Ground state of 12 particles with the Yukawa repulsion exp(−4r)/r in a hard-walled ball

12 identical classical particles are confined to the ball ρ ≤ 1 in 3 dimensions. Each of the 66 pairs adds v = exp(−4r)/r, with r the straight-line distance. Enclose the lowest energy E₀ over all configurations.

Bounds are rounded outwards (lower ones down, upper ones up). Gaps come from the printed bounds.

The tangent in r² at r = 1.48 gives v ≥ 0.0080918 − 0.002866r² (rounded outwards). All points lie in a ball of squared radius 1, so Σ_pairs r² ≤ 144, and E₀ ≥ 0.121.

The best of 600 numerical descents (point group Ih), with its particles grouped by ρ, and with distances and energies from the unrounded positions:
particles | ρ | nearest r | Σv within
12 | 1 | 1.051 | 0.44590
The total, verified and rounded up, gives E₀ ≤ 0.44590.

Let K(x, x′) = Σ_m K_m(ρ, ρ′) P_m(cos γ), with Legendre polynomials of the angle γ at the centre. If each K_m is a positive semidefinite form in a few functions of ρ, then Σ_ij K, with i = j included, is a sum of squares. Subtracting it and sharing the one-body terms among the pairs gives E₀ ≥ 66 min [v − 2K(x, x′) + W(x) + W(x′)] with W = −K(x, x)/11. With functions adapted to the trial configuration above, a semidefinite program picks K at sampled positions, and the minimum is then bounded rigorously on small cells that cover all positions. Its dual, the relaxed optimum, is a pair distribution that no configuration need have. The table gives its (uncertified) particle count and mean ρ. Gaps are relative to 12a|v′(a)| = 0.891, with a = 1.05 the median nearest distance.
functions for m = 0, 1, … | relaxed optimum | lower bound | gap | seconds
2 1 1 | 12 at 1 | 0.252 | 22% | 6.1
3 2 1 1 1 | 12 at 1 | 0.44482 | 0.12% | 8.2
4 2 2 1 1 1 | 12 at 1 | 0.44577 | 0.015% | 8.6

A harmonic costs nothing on a thin shell where its own sum vanishes. On the trial's largest row, the unrounded angles give Σ_ij P_m(cos γ) = 0 for m = 1 to 5. Most of the best kernel's gap of 0.00013 is lost in passing from sampled positions to whole cells.

In all, 0.44577 ≤ E₀ ≤ 0.44590, a gap of 0.015% against the tangent's 36%.